A wire network of nine cells at flux 1/8 per square

· · 1 ·
2 3 4 ·
5 6 7 8
· · 9 ·

Equal digits mark the unit squares of one cell, and thin wires follow the cells' outlines. With f = 1/8 flux quanta per square, bound the lowest eigenvalue λ of (−i d/ds − a)², where a is the vector potential along a wire and junctions are Kirchhoff. In a superconductor, λ sets the Little–Parks shift of Tc.

Bounds are rounded outwards (lower ones down, upper ones up). Percentages come from the printed bounds.

From the picture's lower left corner, the junctions are at A(1, 3), B(2, 3), C(3, 3), D(0, 2), E(1, 2), F(2, 2), G(3, 2), H(1, 1), I(2, 1), J(3, 1). A ring of length P whose flux is δ from an integer costs at least (2πδ/P)². Share out each wire's kinetic energy among rings:

cells enclosed | wires | P | flux | level | share | share×level ≥
1 | BC BC′ | 4 | 1/8 | π²/256 | 2/5 | 0.0154
2 | AD AE DE | 4 | 1/8 | π²/256 | 1/10 | 0.0038
2, 3 | AB AD BF DE EF | 6 | 1/4 | π²/144 | 1/5 | 0.0137
2, 5 | AD AE DH EH | 6 | 1/4 | π²/144 | 1/5 | 0.0137
2, 3, 5 | AB AD BF DH EF EH | 8 | 3/8 | 9π²/1024 | 1/10 | 0.0086
7, 8, 9 | FG FI GJ′ IJ′ | 8 | 3/8 | 9π²/1024 | 3/10 | 0.0260
1, 2, 3, 4 | AB AD BC′ CG DE EF FG | 10 | 1/2 | π²/100 | 1/5 | 0.0197
1, 4, 7, 9 | BC′ BF CG FI GJ IJ′ | 10 | 1/2 | π²/100 | 2/5 | 0.0394
2, 3, 5, 6 | AB AD BF DH FI HI | 8 | 1/2 | π²/64 | 1/10 | 0.0154
3, 4, 6, 7 | AB AE BC CG EH GJ HI IJ | 8 | 1/2 | π²/64 | 2/5 | 0.0616
5, 6, 7, 8 | DE DH EF FG GJ′ HI IJ | 10 | 1/2 | π²/100 | 2/5 | 0.0394
6, 7, 8, 9 | EF EH FG GJ′ HI IJ′ | 10 | 1/2 | π²/100 | 1/10 | 0.0098

No wire's shares may exceed 1 in all, and each wire collects share×level from every ring through it. The phase θ is for later.

wire | cells beside it | ℓ | θ = 2πf∫x dy | share used | cost per probability
AB | 3 | 1 | 0 | 1 | 0.0137 + 0.0086 + 0.0197 + 0.0154 + 0.0616 = 0.1190
AD | 2 | 2 | 0 | 9/10 | 0.0038 + 0.0137 + 0.0137 + 0.0086 + 0.0197 + 0.0154 = 0.0749
AE | 2, 3 | 1 | −π/4 | 7/10 | 0.0038 + 0.0137 + 0.0616 = 0.0791
BC | 1, 4 | 1 | 0 | 4/5 | 0.0154 + 0.0616 = 0.0770
BC′ | 1 | 3 | −π/4 | 1 | 0.0154 + 0.0197 + 0.0394 = 0.0745
BF | 3, 4 | 1 | −π/2 | 4/5 | 0.0137 + 0.0086 + 0.0394 + 0.0154 = 0.0771
CG | 4 | 1 | −3π/4 | 1 | 0.0197 + 0.0394 + 0.0616 = 0.1207
DE | 2, 5 | 1 | 0 | 9/10 | 0.0038 + 0.0137 + 0.0197 + 0.0394 = 0.0766
DH | 5 | 2 | 0 | 4/5 | 0.0137 + 0.0086 + 0.0154 + 0.0394 = 0.0771
EF | 3, 6 | 1 | 0 | 1 | 0.0137 + 0.0086 + 0.0197 + 0.0394 + 0.0098 = 0.0912
EH | 5, 6 | 1 | −π/4 | 4/5 | 0.0137 + 0.0086 + 0.0616 + 0.0098 = 0.0937
FG | 4, 7 | 1 | 0 | 1 | 0.0260 + 0.0197 + 0.0394 + 0.0098 = 0.0949
FI | 6, 7 | 1 | −π/2 | 4/5 | 0.0260 + 0.0394 + 0.0154 = 0.0808
GJ | 7, 8 | 1 | −3π/4 | 4/5 | 0.0394 + 0.0616 = 0.1010
GJ′ | 8 | 3 | −π | 4/5 | 0.0260 + 0.0394 + 0.0098 = 0.0752
HI | 6 | 1 | 0 | 1 | 0.0154 + 0.0616 + 0.0394 + 0.0098 = 0.1262
IJ | 7, 9 | 1 | 0 | 4/5 | 0.0616 + 0.0394 = 0.1010
IJ′ | 9 | 3 | π/4 | 4/5 | 0.0260 + 0.0394 + 0.0098 = 0.0752

The cheapest wire bounds the whole, so λ ≥ 0.0745, set by BC′. From above, London's trial state has constant modulus. If its phase winds (0, 0, 0, 0, 0, 0, 0, 0, 0) times around the cells, its loop currents 2πj obey Kirchhoff's equations, with lengths as resistances and winding − flux as the source:

4j₁ − j₄ = −1/8
4j₂ − j₃ − j₅ = −1/8
−j₂ + 4j₃ − j₄ − j₆ = −1/8
−j₁ − j₃ + 4j₄ − j₇ = −1/8
−j₂ + 4j₅ − j₆ = −1/8
−j₃ − j₅ + 4j₆ − j₇ = −1/8
−j₄ − j₆ + 4j₇ − j₈ − j₉ = −1/8
−j₇ + 4j₈ = −1/8
−j₇ + 4j₉ = −1/8

Thus j ≈ (−0.05576, −0.07530, −0.10034, −0.09803, −0.07584, −0.10305, −0.11102, −0.05901, −0.05901), and Σj×(right side) ≈ 0.09217. Times 4π², over the total length 26, this gives λ ≤ 0.1400. The windings (0, 0, 0, 0, 0, 1, 0, 0, 0) give the next-lowest value, 0.3264.

Solving on each wire gives an exact count. The levels below k² number Σ⌊kℓ/π⌋ plus the negative pivots of the Hermitian matrix with diagonal Σ cot kℓ and off-diagonals −Σexp(iθ)/sin kℓ.

Here every kℓ is below π, so only the pivots count.

k | pivots, A to J | count
0.3682 | 6.29, 7.05, 3.79, 4.35, 6.14, 6.76, 4.32, 2.81, 3.19, 0.00076 | 0
0.3683 | 6.29, 7.05, 3.79, 4.35, 6.14, 6.76, 4.31, 2.81, 3.19, −0.0037 | 1

The count gives 0.135571 ≤ λ ≤ 0.135645. The rings reach 55% of that upper bound, and London's exceeds it by 3.2%.

The three methods at this and other fields:

flux f | rings' bound, best shares | λ | London's bound | windings
1/12 | 0.0385 | 0.0614 to 0.0615 | 0.0622 | (0, 0, 0, 0, 0, 0, 0, 0, 0)
1/8 | 0.0752 | 0.135571 to 0.135645 | 0.140 | (0, 0, 0, 0, 0, 0, 0, 0, 0)
1/6 | 0.109 | 0.206 to 0.207 | 0.249 | (0, 0, 0, 0, 0, 0, 0, 0, 0)
1/4 | 0.175 | 0.308 to 0.309 | 0.415 | (0, 0, 0, 0, 0, 0, 1, 0, 0)
1/3 | 0.151 | 0.388 to 0.389 | 0.495 | (0, 0, 1, 0, 0, 0, 1, 0, 0)
5/12 | 0.248 | 0.473 to 0.474 | 0.564 | (0, 0, 1, 0, 1, 0, 1, 0, 0)
1/2 | 0.342 | 0.473 to 0.474 | 0.579 | (0, 1, 0, 1, 0, 1, 0, 1, 1)